Testing the harmonic approximation for a sextic potential on the line

(a) A particle on the line has H = −d²/dx² + V with V = x⁶/2 + 9x⁴ + 2x² (ħ²/2m = 1). E₀ is its lowest energy. Let C be the estimate of E₀ from the harmonic approximation at the minimum of V. Prove or refute the claim E₀ ≥ C.
(b) As in (a), with V = x⁶/2 + 9x⁴ + 4x².
(c) As in (a), with V = x⁶/2 + 9x⁴ + 9x².

Bounds are rounded outwards (lower ones down, upper ones up), and in the proof C is rounded towards E₀. Gaps and percentages come from the rounded numbers as printed.

(a) The ground state has no node, so work among even states. By symmetry all formulas are written for x > 0.

V is least at x = 0, where V ≈ 2x², a 1-dimensional oscillator. So C = √2 < 1.415.

For real W(x), integrating ‖ψ′ + Wψ‖² by parts gives H = A†A + U, with A = d/dx + W and U = V + W′ − W² (W(0) = 0 leaves no boundary term). As A†A ≥ 0, E₀ ≥ inf U, and a number lies under U if the difference can be written with no negative term. With W = ax, U = x⁶/2 + 9x⁴ + (2 − a²)x² + a, and inf U is largest near a = 2.41. For W = 2x,
  W′ = 2 and W² = 4x²
  U = x⁶/2 + 9x⁴ − 2x² + 2
  U − 15/8 = x⁶/2 + 9x⁴ − 2x² + 1/8 = 8(x² − 1/8)² + x⁶/2 + x⁴ ≥ 0
so E₀ ≥ 15/8 = 1.875. That exceeds C, so the claim is true here.

Upper bound. The mean energy of any trial state is at least E₀. The state ψ = e^(−ax²/2) has ⟨xⁿ⁺²⟩/⟨xⁿ⟩ = (n + 1)/(2a), and kinetic energy a/2. So ⟨H⟩ = a/2 + 15/(16a³) + 27/(4a²) + 1/a, which has a minimum near a = 3.28, and a = 7/2 gives E₀ ≤ 7/4 + 15/686 + 27/49 + 2/7 = 3579/1372 < 2.609.

A more flexible state does better. Take ψ = (1 + x²)φ with φ = e^(−9x²/4), so that ψ′/φ = −9x³/2 − 5x/2. Averaging over the normalized φ², ⟨xⁿ⁺²⟩/⟨xⁿ⟩ = (n + 1)/9, so ⟨x²⟩ = 1/9, ⟨x⁴⟩ = 1/27, ⟨x⁶⟩ = 5/243, ⟨x⁸⟩ = 35/2187 and ⟨x¹⁰⟩ = 35/2187. Then
  norm = ⟨x⁴ + 2x² + 1⟩ = 1/27 + 2/9 + 1 = 34/27
  kinetic = ⟨81x⁶/4 + 45x⁴/2 + 25x²/4⟩ = 5/12 + 5/6 + 25/36 = 35/18
  potential = ⟨x¹⁰/2 + 10x⁸ + 41x⁶/2 + 13x⁴ + 2x²⟩ = 35/4374 + 350/2187 + 205/486 + 13/27 + 2/9 = 943/729
and E₀ ≤ (35/18 + 943/729)/(34/27) = 4721/1836 < 2.572.

So 1.875 ≤ E₀ ≤ 2.572, a gap of 27% of the zero-point energy. Numerically (uncertified) E₀ ≈ 2.5627. On the same scale the lower bound misses it by 27%, and the upper bounds 2.609 and 2.572 by 1.8% and 0.36%. C ≈ 1.4142 lies below the numerical E₀ by 45% of that scale.

(b) V is least at x = 0, where V ≈ 4x², a 1-dimensional oscillator. So C = 2.

With W = ax, U = x⁶/2 + 9x⁴ + (4 − a²)x² + a, and inf U is largest near a = 2.71. For W = 3x,
  W′ = 3 and W² = 9x²
  U = x⁶/2 + 9x⁴ − 5x² + 3
  U − 9/4 = x⁶/2 + 9x⁴ − 5x² + 3/4 = (25/3)(x² − 3/10)² + x⁶/2 + 2x⁴/3 ≥ 0
so E₀ ≥ 9/4 = 2.25. That exceeds C, so the claim is true here.

Upper bound. The state ψ = e^(−ax²/2) has ⟨xⁿ⁺²⟩/⟨xⁿ⟩ = (n + 1)/(2a), and kinetic energy a/2. So ⟨H⟩ = a/2 + 15/(16a³) + 27/(4a²) + 2/a, which has a minimum near a = 3.49, and a = 7/2 gives E₀ ≤ 7/4 + 15/686 + 27/49 + 4/7 = 3971/1372 < 2.895.

A more flexible state does better. Take ψ = (1 + x²)φ with φ = e^(−5x²/2), so that ψ′/φ = −5x³ − 3x. Averaging over the normalized φ², ⟨xⁿ⁺²⟩/⟨xⁿ⟩ = (n + 1)/10, so ⟨x²⟩ = 1/10, ⟨x⁴⟩ = 3/100, ⟨x⁶⟩ = 3/200, ⟨x⁸⟩ = 21/2000 and ⟨x¹⁰⟩ = 189/20000. Then
  norm = ⟨x⁴ + 2x² + 1⟩ = 3/100 + 1/5 + 1 = 123/100
  kinetic = ⟨25x⁶ + 30x⁴ + 9x²⟩ = 3/8 + 9/10 + 9/10 = 87/40
  potential = ⟨x¹⁰/2 + 10x⁸ + 45x⁶/2 + 17x⁴ + 4x²⟩ = 189/40000 + 21/200 + 27/80 + 51/100 + 2/5 = 54289/40000
and E₀ ≤ (87/40 + 54289/40000)/(123/100) < 2.872.

So 2.250 ≤ E₀ ≤ 2.872, a gap of 22% of the zero-point energy. Numerically (uncertified) E₀ ≈ 2.8673. On the same scale the lower bound misses it by 22%, and the upper bounds 2.895 and 2.872 by 0.97% and 0.16%. C = 2 lies below the numerical E₀ by 30% of that scale.

(c) V is least at x = 0, where V ≈ 9x², a 1-dimensional oscillator. So C = 3.

With W = ax, U = x⁶/2 + 9x⁴ + (9 − a²)x² + a, and inf U is largest near a = 3.42. For W = 7x/2,
  W′ = 7/2 and W² = 49x²/4
  U = x⁶/2 + 9x⁴ − 13x²/4 + 7/2
  U − 16/5 = x⁶/2 + 9x⁴ − 13x²/4 + 3/10 = (845/96)(x² − 12/65)² + x⁶/2 + 19x⁴/96 ≥ 0
so E₀ ≥ 16/5 = 3.2. That exceeds C, so the claim is true here.

Upper bound. The state ψ = e^(−ax²/2) has ⟨xⁿ⁺²⟩/⟨xⁿ⟩ = (n + 1)/(2a), and kinetic energy a/2. So ⟨H⟩ = a/2 + 15/(16a³) + 27/(4a²) + 9/(2a), which has a minimum near a = 4.01, and a = 4 gives E₀ ≤ 2 + 15/1024 + 27/64 + 9/8 = 3647/1024 < 3.562.

A more flexible state does better. Take ψ = (1 + 3x²/4)φ with φ = e^(−21x²/8), so that ψ′/φ = −63x³/16 − 15x/4. Averaging over the normalized φ², ⟨xⁿ⁺²⟩/⟨xⁿ⟩ = 2(n + 1)/21, so ⟨x²⟩ = 2/21, ⟨x⁴⟩ = 4/147, ⟨x⁶⟩ = 40/3087, ⟨x⁸⟩ = 80/9261 and ⟨x¹⁰⟩ = 160/21609. Then
  norm = ⟨9x⁴/16 + 3x²/2 + 1⟩ = 3/196 + 1/7 + 1 = 227/196
  kinetic = ⟨3969x⁶/256 + 945x⁴/32 + 225x²/16⟩ = 45/224 + 45/56 + 75/56 = 75/32
  potential = ⟨9x¹⁰/32 + 93x⁸/16 + 305x⁶/16 + 45x⁴/2 + 9x²⟩ = 5/2401 + 155/3087 + 1525/6174 + 30/49 + 6/7 = 76439/43218
and E₀ ≤ (75/32 + 76439/43218)/(227/196) < 3.551.

So 3.200 ≤ E₀ ≤ 3.551, a gap of 9.9% of the zero-point energy. Numerically (uncertified) E₀ ≈ 3.5474. On the same scale the lower bound misses it by 9.8%, and the upper bounds 3.562 and 3.551 by 0.41% and 0.10%. C = 3 lies below the numerical E₀ by 15% of that scale.